Ground-state phase diagram of the hard-core lattice gas on the Shastry–Sutherland lattice

The infinite Shastry–Sutherland lattice has sites (1,−2), (−2,−1), (2,1), (−1,2), repeated with periods (6,0) and (0,6), with metric R² = x² + y². Each site has an occupation n = 0 or 1, and H = Σ V nᵢnⱼ − Σ μ nᵢ, counting each pair once, with couplings labelled by symmetry class. No two particles may form a pair of class 1 or 2.

class | R² | example | pairs per site
1 | 8 | (4,−1) to (2,1) | 1/2
2 | 10 | (2,1) to (−1,2) | 2
3 | 20 | (−2,−1) to (2,1) | 1
5 | 34 | (1,−2) to (−4,1) | 2

Bound the ground-state energy per site, E₀, for all real V₃, V₅ and μ.

With spatial averages θ = ⟨n⟩ and P = ⟨nᵢnⱼ⟩, the energy per site is E = −μθ + V₃P₃ + 2V₅P₅. An inequality that holds in every state of a small cluster can be averaged over all the cluster's symmetry images. That makes it a linear constraint on these moments in any configuration, periodic or not. Below, a, b, c, … are the values on a cluster's sites, in order, and brackets give the classes of their pairs.

On the triangle a (−2,−1), b (2,1), c (1,4) [bc excluded; ab in class 3; ac in 5], the integer N = b+c−a has ⟨N⟩ = θ and ⟨N²⟩ = 3θ − 2P₃ − 2P₅, so N(N−1) ≥ 0 gives L₁ = θ − P₃ − P₅ ≥ 0.
On the triangle a (4,−1), b (−1,2), c (1,4) [bc excluded; ab, ac in 5], (b+c−a)(b+c−a−1) ≥ 0 gives L₂ = θ − 2P₅ ≥ 0.
On a (4,−1), b (2,1), c (−1,2), d (1,4) [ab, bc, bd, cd excluded; ac, ad in 5], N = a+b+c+d has ⟨N⟩ = 4θ and ⟨N²⟩ = 4θ + 4P₅, so (N−1)(N−2) ≥ 0 gives L₃ = 1 − 4θ + 2P₅ ≥ 0.
On the square a (1,−2), b (−2,−1), c (2,1), d (−1,2) [ab, ac, bd, cd excluded; ad, bc in 3], N = a+b+c+d has ⟨N⟩ = 4θ and ⟨N²⟩ = 4θ + 4P₃, so (N−1)(N−2) ≥ 0 gives L₄ = 1 − 4θ + 2P₃ ≥ 0.

These, with the obvious P₃ ≥ 0 and P₅ ≥ 0, enclose a polytope with 5 vertices. As E is linear, its least value at a vertex bounds E₀ from below.

vertex | k with Lₖ = 0 | θ | P₃ | P₅ | E
I | 3, 4 | 1/4 | 0 | 0 | −μ/4
II | 1, 2 | 0 | 0 | 0 | 0
III | 1, 3 | 1/4 | 1/4 | 0 | (V₃ − μ)/4
IV | 2, 4 | 1/4 | 0 | 1/8 | (V₅ − μ)/4
V | 1, 2, 3, 4 | 1/3 | 1/6 | 1/6 | (V₃ + 2V₅ − 2μ)/6

Periodic structures realize these:
I: particles only where x − y ≡ 2 mod 3 (4-site cell).
II: the empty lattice.
III: particles only where x + y ≡ 1, 11 mod 12 (8-site cell).
IV: particles only where y ≡ 1, 8 mod 12 (8-site cell).
V: particles only where y ≡ 1, 5 mod 9 (12-site cell).

As all 5 are realized, the bound is always exact. A realized vertex is a ground state wherever no adjacent vertex (in brackets) is lower:
I: μ ≥ 0 (II), V₃ ≥ 0 (III), V₅ ≥ 0 (IV), 2V₃ + 4V₅ ≥ μ (V).
II: μ ≤ 0 (I), V₃ ≥ μ (III), V₅ ≥ μ (IV), V₃ + 2V₅ ≥ 2μ (V).
III: V₃ ≤ 0 (I), μ ≥ V₃ (II), 4V₅ ≥ V₃ + μ (V).
IV: V₅ ≤ 0 (I), μ ≥ V₅ (II), 2V₃ + V₅ ≥ μ (V).
V: μ ≥ 2V₃ + 4V₅ (I), 2μ ≥ V₃ + 2V₅ (II), V₃ + μ ≥ 4V₅ (III), μ ≥ 2V₃ + V₅ (IV).

The last table starts from the box in which each moment has its own range, and admits the Lₖ by cluster size. It counts the region's vertices and those that a structure realizes. The searches whose results were kept took under 0.01 s, with candidate clusters and inequalities already listed.

inequalities | vertices | realized | relative volume
none | 8 | 1 | 384
up to 3 sites | 5 | 1 | 48.0
up to 4 sites | 5 | 5 | 1.00